Choosing N-representability conditions beyond P, Q and G: the valence electrons of AlB⁺ at 3.35 Å

AlB⁺, with its nuclei 3.35 Å apart along z. We keep 5 electrons in 8 localized ROHF/cc-pVTZ orbitals of the doublet, and freeze the other 12. Filled in the mean field: 1 = s(B), 2 = s(Al). Half filled: 3 = px(B). Empty: 4 = py(Al), 5 = px(Al), 6 = pz(Al), 7 = py(B), 8 = pz(B).

H = Σ h_pq E_pq + ½ Σ (pq|rs)(E_pq E_rs − δ_qr E_ps), where E_pq = a_p†a_q + b_p†b_q, and a and b annihilate up and down electrons. Our bounds are for this finite model, defined by these rounded integrals, with h_pq = h_qp, (pq|rs) = (qp|rs) = (rs|pq) and all others zero. Repulsion integrals under 3 were replaced by their mean field. All energies are in millihartree.
h11 = −1833, h22 = −1505, h33 = −1561, h44 = −1213, h55 = −1218, h66 = −1260, h77 = −1579, h88 = −1595, h12 = −34, h16 = 47, h18 = 72, h26 = −103, h28 = 27, h35 = 34, h47 = −18, h68 = 31
(11|11) = 458, (11|22) = 163, (11|33) = 435, (11|44) = 153, (11|55) = 159, (11|66) = 178, (11|77) = 451, (11|88) = 456, (22|22) = 372, (22|33) = 157, (22|44) = 323, (22|55) = 320, (22|66) = 326, (22|77) = 153, (22|88) = 160, (33|33) = 445, (33|44) = 148, (33|55) = 156, (33|66) = 170, (33|77) = 415, (33|88) = 420, (44|44) = 313, (44|55) = 275, (44|66) = 279, (44|77) = 146, (44|88) = 149, (55|55) = 308, (55|66) = 278, (55|77) = 150, (55|88) = 155, (66|66) = 316, (66|77) = 168, (66|88) = 175, (77|77) = 481, (77|88) = 436, (88|88) = 493
(13|13) = 90, (16|16) = 10, (17|17) = 94, (18|18) = 96, (24|24) = 68, (25|25) = 67, (26|26) = 69, (28|28) = 3, (35|35) = 8, (36|36) = 3, (37|37) = 23, (38|38) = 24, (45|45) = 17, (46|46) = 18, (56|56) = 18, (67|67) = 3, (68|68) = 3, (78|78) = 25
(11|12) = 5, (11|16) = −42, (11|18) = −13, (11|26) = 35, (11|28) = −18, (11|35) = −38, (11|68) = 8, (22|16) = 19, (22|18) = −27, (22|28) = 16, (22|35) = 18, (22|68) = 3, (33|12) = 4, (33|16) = −40, (33|18) = −5, (33|26) = 32, (33|28) = −15, (33|35) = −40, (33|68) = 6, (44|16) = 15, (44|18) = −23, (44|26) = 3, (44|28) = 13, (44|35) = 15, (55|16) = 14, (55|18) = −22, (55|26) = 3, (55|28) = 13, (55|35) = 17, (66|16) = 16, (66|18) = −30, (66|28) = 10, (66|35) = 13, (77|12) = 4, (77|16) = −44, (77|26) = 32, (77|28) = −16, (77|35) = −37, (77|47) = −3, (77|68) = 7, (88|12) = 5, (88|16) = −41, (88|18) = 9, (88|26) = 35, (88|28) = −19, (88|35) = −37, (88|68) = 7
(12|18) = −7, (12|26) = 9, (13|15) = −12, (13|25) = 7, (13|36) = −12, (13|56) = 6, (16|28) = 3, (16|35) = 8, (17|24) = 7, (17|46) = 4, (17|67) = −14, (17|78) = 3, (18|26) = −10, (18|35) = −5, (18|68) = −10, (23|25) = 7, (24|48) = 6, (25|36) = 3, (25|58) = 6, (28|35) = 3, (37|57) = −3, (38|58) = −3

How cheaply can we bound the energy E of the lowest doublet to within 2? The variational 2-RDM (two-electron reduced density matrix) lower bound, or bootstrap, is a semidefinite program. Its unknowns are the one- and two-body moments (expectation values), and it minimizes ⟨H⟩ under conditions that the true state meets. The moments that it finds, the minimizer, need not be those of any state. They can be taken real, and averaged over spin rotations and the changes of orbitals' signs that leave H unchanged. For an open shell, averaging over rotations makes the program smaller but the bound weaker. We start with the sum rules ⟨N⟩ = 5, ⟨E_pq N⟩ = 5⟨E_pq⟩ and ⟨S²⟩ = ¾, and with ⟨O†O⟩ ≥ 0 for every O that removes two electrons (the P condition), adds two (Q) or moves one (G). At each step we try further conditions, going on to larger ones, up to a limit, if none gains much. We shortlist them by their results, and from that list keep the cheapest that meets the target, or else the cheapest that gains at least half as much as the best.

For orbital 1, say, α1 = a1†a1, β1 = b1†b1, α1′ = 1 − α1, n1 = E11, m1 = 2 − n1, q1 = n1 − 1, S1 is its spin, and z1, s1 and d1 project on zero, single and double occupation. A configuration lists the number of electrons in each orbital. The upper bound comes from a trial state, here the lowest doublet eigenvector, at −5735.06. Its main configurations, with their weights rounded down, are 22000001 77.3%, 22000100 12.2%, 02000021 2.0%, 02200001 1.9%, 20020001 1.3%, 20002001 1.2%. Numbers are computed in floating point unless they are called proved. Proved bounds are rounded outwards. Unproved energies and gains can be off by 1 in their last digit, as we round them so that they add up. Working uses the printed numbers, an expectation value given without working uses the unrounded moments, and a 0 may be a small number rounded.

Step 1. P, Q and G give −5758.09, which leaves a gap of 23.03. We show a few of the moments, rounded, in units of 10⁻³. We mostly pick ones that differ a lot from the trial state's, or that a test below depends on.
moment | meaning | trial state | minimizer
q8 | excess electrons in pz(B) | −133 | −315
s8 | pz(B) singly occupied | 856 | 655
z1 | s(B) empty | 51 | 91
m2n5 | holes in s(Al) times electrons in px(Al) | 63 | 92
m2n6 | holes in s(Al) times electrons in pz(Al) | 64 | 147
S1·S8 | spin correlation of s(B) and pz(B) | 0 | 24
E81² | a pair from s(B) to pz(B) | −33 | −172
Against the trial state, the minimizer changes the terms of H that move no electrons by +20.2. Among the others, it saves most on moving a pair from s(B) to pz(B) (−13.4), then a pair from s(B) to py(B) (−5.8), then a pair from s(Al) to pz(Al) (−5.6).

Erdahl's T1 condition is ⟨O†O + OO†⟩ ≥ 0 for any sum O of products of three annihilators. The three-body terms cancel. T2 is like T1, but for products of a creator followed by two annihilators. The negative eigenvalues of the whole T1 matrix, over spin orbitals, add up to −250 in those units, with most weight on products of the orbitals 178 (15%), 138 (14%), 226 (7%) and 268 (6%). Those of T2 add up to −2530, led by 1†18 (4%), 2†28 (3%), 1†16 (3%) and 2†26 (3%).

To find the numbered tests, we scan thousands of simple inequalities at the minimizer, and pick a few that it breaks, favouring short ones with a large estimated gain.

(1) W = S1·S6 − 3 S1·S8 vanishes unless s(B) has an unpaired electron. If only orbital 6 has one too, W ≥ −¾, and if only 8 has, W ≥ −¾. If both have, W is −½ in the quartet and ½ ± ½√13 in the doublets. So, rounding down, W ≥ −(11/8) s1.
⟨(11/8) s1 + S1·S6 − 3 S1·S8⟩ = (11/8)(7) + (−4) − 3(24) ≈ −66, which is impossible. The trial state gives 7.3.

(2) An odd number of electrons in s(Al), py(Al), px(Al) and pz(Al) leaves a net spin. With Y = m2 − n4 − n5 − n6 + 1 and T = S2 + S4 + S5 − S6, Y + 2Tz is odd, so its square is at least 1, and averaging over rotations gives 3Y² + 4T² ≥ 3.
⟨Y²⟩ = ⟨1 + 3 m2 − n4 − n5 − n6 + 2 z2 + 2 d4 + 2 d5 + 2 d6 − 2 m2n4 − 2 m2n5 − 2 m2n6 + 2 n4n5 + 2 n4n6 + 2 n5n6⟩ = 1000 + 3(133) − 63 − 54 − 235 + 2(63) + 2(22) + 2(21) + 2(32) − 2(93) − 2(92) − 2(147) + 2(5) + 2(12) + 2(15) = 723
⟨T²⟩ = ⟨¾ s2 + ¾ s4 + ¾ s5 + ¾ s6 + 2 S2·S4 + 2 S2·S5 − 2 S2·S6 + 2 S4·S5 − 2 S4·S6 − 2 S5·S6⟩ = ¾(8) + ¾(18) + ¾(11) + ¾(172) + 2(0) + 2(0) − 2(4) + 2(1) − 2(3) − 2(3) ≈ 139
⟨3Y² + 4T² − 3⟩ = 3(723) + 4(139) − 3000 = −275, which is impossible. The trial state gives 30.

(3) X = m1 − n3 − n7 − q8, or 3 less the electrons in s(B), px(B), py(B) and pz(B), takes integer values, so X² ≥ X.
⟨X⟩ = ⟨m1 − n3 − n7 − q8⟩ = 189 − 146 − 139 − (−315) = 219
⟨X²⟩ = ⟨1 + m1 + n3 + n7 + 2 z1 + 2 d3 + 2 d7 − s8 − 2 m1n3 − 2 m1n7 − 2 m1q8 + 2 n3n7 + 2 n3q8 + 2 n7q8⟩ = 1000 + 189 + 146 + 139 + 2(91) + 2(36) + 2(39) − 655 − 2(176) − 2(182) − 2(−12) + 2(29) + 2(−92) + 2(−86) = 161
⟨½X(X − 1)⟩ = ½(161) − ½(219) = −29, which is impossible. The trial state gives 1.4.

Braces limit O to some orbitals. Three sets in braces give the orbitals for each of O's three factors. Doublet or quartet limits O to that spin. We can ask that a few orbitals have a positive reduced density matrix, with only the electron numbers and spins that the other orbitals can complete. Its higher moments are new unknowns, shared with any other condition on those orbitals.
A condition's cost is its number of Lagrange multipliers: one for an equation or inequality, and r(r + 1)/2 for each spin block with r rows, which makes 6304 for P, Q and G. Its least eigenvalue is that of its matrix at the current minimizer, in the moments' units, with a row for each distinct product of operators. Its gain is the rise in the bound when we add it and solve again. A density matrix has a row for each allowed state. Higher moments are chosen to make the least eigenvalue as large as possible, even where kept conditions share them.
To search for good orbitals for a type of condition, we estimate the gains of many choices, solve with up to three of the most promising, and list the best. Other candidates may just take the orbitals of a numbered test. In all we solve with 14 conditions, and list 10.
condition | cost | least eigenvalue | gain
(3) alone | 1 | – | 2.32
(2) alone | 1 | – | 1.19
density matrix of {1,6,8} | 104 | −3.7 | 3.17
(1) for every choice of orbitals | 336 | – | 1.61
density matrix of {1,2,6,8} | 847 | −1.2 | 8.37
density matrix of {2,4,5,6} | 847 | −0.30 | 3.88
T1 on {1,2,6,7,8} | 875 | −22 | 0.60
doublet T1 on {3,5,7}{1,2,6,8}{1,2,6,8} | 1176 | −22 | 0.58
T2 on {1,2,6,7}†{1}{1,2,3,6,7,8} | 1200 | −34 | 3.20
T1 on {1,6,8}{3,5,7}{1,2,6,8} | 1206 | −22 | 0.58
We keep the density matrix of {1,2,6,8}, and the gap falls to 14.66.

Step 2.
moment | meaning | trial state | minimizer
q8 | excess electrons in pz(B) | −133 | −432
s8 | pz(B) singly occupied | 856 | 522
z1 | s(B) empty | 51 | 83
m2n6 | holes in s(Al) times electrons in pz(Al) | 64 | 102
E81² | a pair from s(B) to pz(B) | −33 | −178

The negative eigenvalues of T1 add up to −108, led by 137 (32%), 177 (16%), 133 (15%) and 178 (9%). Those of T2 add up to −1419, led by 1†17 (3%), 1†13 (3%), 5†15 (3%) and 5†35 (3%).

(4) The spin of py(B) can couple to s(B) only while that holds one electron, and S1·S7 is −¾ in a singlet and ¼ in a triplet. So S1·S7 ≤ ¼ s1.
⟨¼ s1 − S1·S7⟩ = ¼(9) − 15 = −12.75, which is impossible. The trial state gives 1.5.

(5) An odd number of electrons in s(Al), py(Al), px(Al) and pz(Al) leaves a net spin. With Y = m2 − n4 − n5 − n6 + 1 and T = S2 − S4 − S5 + S6, Y + 2Tz is odd, so 3Y² + 4T² ≥ 3.
⟨Y²⟩ = ⟨1 + 3 m2 − n4 − n5 − n6 + 2 z2 + 2 d4 + 2 d5 + 2 d6 − 2 m2n4 − 2 m2n5 − 2 m2n6 + 2 n4n5 + 2 n4n6 + 2 n5n6⟩ = 1000 + 3(124) − 73 − 63 − 168 + 2(59) + 2(22) + 2(23) + 2(27) − 2(100) − 2(99) − 2(102) + 2(13) + 2(3) + 2(5) = 770
⟨T²⟩ = ⟨¾ s2 + ¾ s4 + ¾ s5 + ¾ s6 − 2 S2·S4 − 2 S2·S5 + 2 S2·S6 + 2 S4·S5 − 2 S4·S6 − 2 S5·S6⟩ = ¾(6) + ¾(29) + ¾(18) + ¾(115) − 2(3) − 2(2) + 2(0) + 2(3) − 2(1) − 2(1) = 118
⟨3Y² + 4T² − 3⟩ = 3(770) + 4(118) − 3000 = −218, which is impossible. The trial state gives 37. Mixing in 218/255 ≈ 85% of the trial state would repair it, so alone it can close at most that much of the gap.

We solve with 13 conditions, and list 9.
condition | cost | least eigenvalue | gain
(5) alone | 1 | – | 0.98
(4) alone | 1 | – | 0.35
density matrix of {1,7} | 15 | −6.4 | 0.38
T1 on {7}{3,5}{1,2,8} | 99 | −16 | 0.61
T2 on {1,2,6}†{1}{3,5,7} | 216 | −17 | 1.89
doublet T1 on {3,7}{3,5,7}{1,2,6,8} | 528 | −16 | 0.81
density matrix of {2,4,5,6} | 847 | −0.27 | 3.68
density matrix of {1,3,7,8} | 847 | −0.53 | 7.48
T1 on {1,2,3,5,7} | 875 | −16 | 0.73
We keep the density matrix of {1,3,7,8}, and the gap falls to 7.18.

Step 3. The unit is now 10⁻⁴.
moment | meaning | trial state | minimizer
n3 | electrons in px(B) | 489 | 1846
s8 | pz(B) singly occupied | 8565 | 6767
E53 | an electron from px(B) to px(Al) | −6 | 283
E81² | a pair from s(B) to pz(B) | −327 | −1054
E81E53 | electrons from s(B) to pz(B) and from px(B) to px(Al) | 1 | 616

The negative eigenvalues of T1 add up to −246, led by 225 (32%), 224 (25%), 115 (17%) and 117 (5%). Those of T2 add up to −11043, led by 5†15 (5%), 5†35 (4%), 7†25 (3%) and 4†15 (3%).

(6) This tests the amplitude for moving an electron from px(B) to px(Al) with the T2 operators u = b5†a1a5, v = b3†a1a5, w = b3†a5a8 and x = b5†a1a3, writing (u,v) for ⟨u†v + vu†⟩.
(u,u) = ⟨α1α5β5′ + α1′α5′β5⟩ = ⟨½ n5 − d5 + ⅔ S1·S5⟩ = 27
(v,v) = ⟨α1β3′α5 + α1′β3α5′⟩ = ⟨½ n5 + ¼ m1n3 − ¼ m1n5 − ¼ n3n5 + ⅓ S1·S3 + ⅓ S1·S5 + ⅓ S3·S5⟩ = 388
(w,w) = ⟨β3′α5α8 + β3α5′α8′⟩ = ⟨¼ n3 + ¼ n5 − ¼ n3n5 − ¼ n3q8 + ¼ n5q8 + ⅓ S3·S5 + ⅓ S3·S8 + ⅓ S5·S8⟩ = 796
(x,x) = ⟨α1α3β5′ + α1′α3′β5⟩ = ⟨½ n3 − ¼ m1n3 + ¼ m1n5 − ¼ n3n5 + ⅓ S1·S3 + ⅓ S1·S5 + ⅓ S3·S5⟩ = 633
(u,v) = ⟨b5†b3α1′ − b5†b3α5⟩ = ⟨−½ E53n5 + ⅓ E53m1 − ⅙ E51E13⟩ = −109
(u,w) = ⟨a8†b5†b3a1⟩ = ⟨⅙ E51E83 + ⅓ E81E53⟩ = 151
(u,x) = ⟨a5†a3 − a5†a3α1′ − a5†a3β5⟩ = ⟨½ E53 − ½ E53n5 − ⅙ E53m1 − ⅙ E51E13⟩ = 210
(v,w) = ⟨a8†a1β3 − a8†a1α5⟩ = ⟨⅓ E81n3 − ⅙ E81n5 + ⅙ E31E83 + ⅙ E51E85⟩ = −18
(v,x) = ⟨−a5†b5†b3a3⟩ = ⟨−½ E53²⟩ = 8
(w,x) = 0
For O = 5u + v − w − x, (O,O) = 25(27) + 388 + 796 + 633 + 10(−109) − 10(151) − 10(210) − 2(−18) − 2(8) + 2(0) = −2188, which is impossible. The trial state gives 327.

T2′ extends T2 by letting each of its two squares add its own single annihilators, on any of the same orbitals, to O.
We solve with 32 conditions, and list 12. From a long list like this one we also drop some at random, but never the best of all.
condition | cost | least eigenvalue | gain
T1 on {2,4,5,6} | 220 | −18 | 0.05
density matrix of {1,3,5,8} | 847 | −3.3 | 1.11
density matrix of {2,4,5,6} | 847 | −1.4 | 1.30
doublet T1 on {2,4,5,6}{2,4,5,6}{3,4,5,7} | 1275 | −30 | 0.48
T1 on {2,3,4,5,6,7} | 2695 | −31 | 0.51
doublet T1 on {4,5,6}{1,2,5,6}{2,3,4,5,8} | 2775 | −34 | 0.22
T2′ on {1,2,3,5,6}†{3,5}{1,2,5,6,8} | 6813 | −136 | 0.64
T2′ on {1,3,5,6,8} | 10455 | −142 | 0.64
T2 on {3,4,5,6,7}†{3,4,5}{1,2,4,5,6,8} | 15730 | −124 | 0.81
all of T1 | 15792 | −47 | 0.77
quartet T2 | 25200 | −126 | 1.05
T2 on {1,2,3,4,5,6,7,8}†{1,4,5}{1,2,3,6,7,8} | 48656 | −131 | 1.36
We keep the density matrix of {2,4,5,6}, and the gap falls to 5.88.

Step 4.
moment | meaning | trial state | minimizer
d5 | px(Al) doubly occupied | 157 | 194
n3 | electrons in px(B) | 489 | 1781
s8 | pz(B) singly occupied | 8565 | 6887
S3·S5 | spin correlation of px(B) and px(Al) | −8 | −120
E81² | a pair from s(B) to pz(B) | −327 | −1008
Against the trial state, the minimizer changes the terms of H that move no electrons by +9.3. Among the others, it saves most on moving a pair from s(B) to pz(B) (−6.5), then an electron from s(B) to pz(Al) (−3.4), then an electron from px(B) to px(Al) (−2.9).

The negative eigenvalues of T1 add up to −211, led by 115 (26%), 225 (21%), 224 (21%) and 113 (8%). Those of T2 add up to −10222, led by 5†15 (5%), 5†35 (4%), 6†15 (3%) and 7†25 (3%).

(7) The spin of px(Al) can't pair fully with px(B) and pz(B) at once. They have spin j ≤ 1, and its product with a spin ½ is at least −(j + 1)/2. So S5·(S3 + S8) ≥ −s5.
⟨s5 + S3·S5 + S5·S8⟩ = 85 + (−120) + (−24) = −59, which is impossible. The trial state gives 5.5.

We solve with 6 conditions, and list 5.
condition | cost | least eigenvalue | gain
density matrix of {3,5,8} | 104 | −5.7 | 0.33
(7) for every choice of orbitals | 168 | – | 0.04
T1 on {2,3,4,5,6,7,8} | 6958 | −23 | 0.13
doublet T1 | 14196 | −43 | 0.26
T2 on {1,3,4,5,6,7}†{1,3,4,5}{1,2,3,6,7,8} | 42981 | −129 | 1.00
We keep T2 on {1,3,4,5,6,7}†{1,3,4,5}{1,2,3,6,7,8}, and the gap falls to 4.88.

In one more step we solve with 4 conditions, but the one that we would keep narrows the gap by only 7%. We stop without it.

These four additions cost 45522, and fall short of the target. Leaving out each addition in turn would lose 5.30, 2.65, 1.19 and 1.00. For comparison, P, Q and G would leave 21.22 with all of T1 at a cost of 15792, or 3.08 with all of T2′ at a cost of 164856.

For the member of the multiplet with Sz = S, which S₊ annihilates, instead of the average over rotations, P, Q and G alone would cost 18200 and leave an energy gap of 11.01.

For the conditions that we kept, the Lagrange multipliers write H as a constant plus terms with nonnegative expectation values (a sum-of-squares certificate, too long to print). Rounding them and the trial state, checking in exact arithmetic and rounding the result outwards proves −5739.95 ≤ E ≤ −5735.06.
Evaluating the certificate in the trial state shows where the remaining gap is, rounded so as to add up: 0.42 in P, 0.45 in Q, 2.13 in G, 0.62 in the density matrix of {1,2,6,8}, 0.43 in the density matrix of {1,3,7,8}, 0.43 in the density matrix of {2,4,5,6} and 0.40 in T2 on {1,3,4,5,6,7}†{1,3,4,5}{1,2,3,6,7,8}.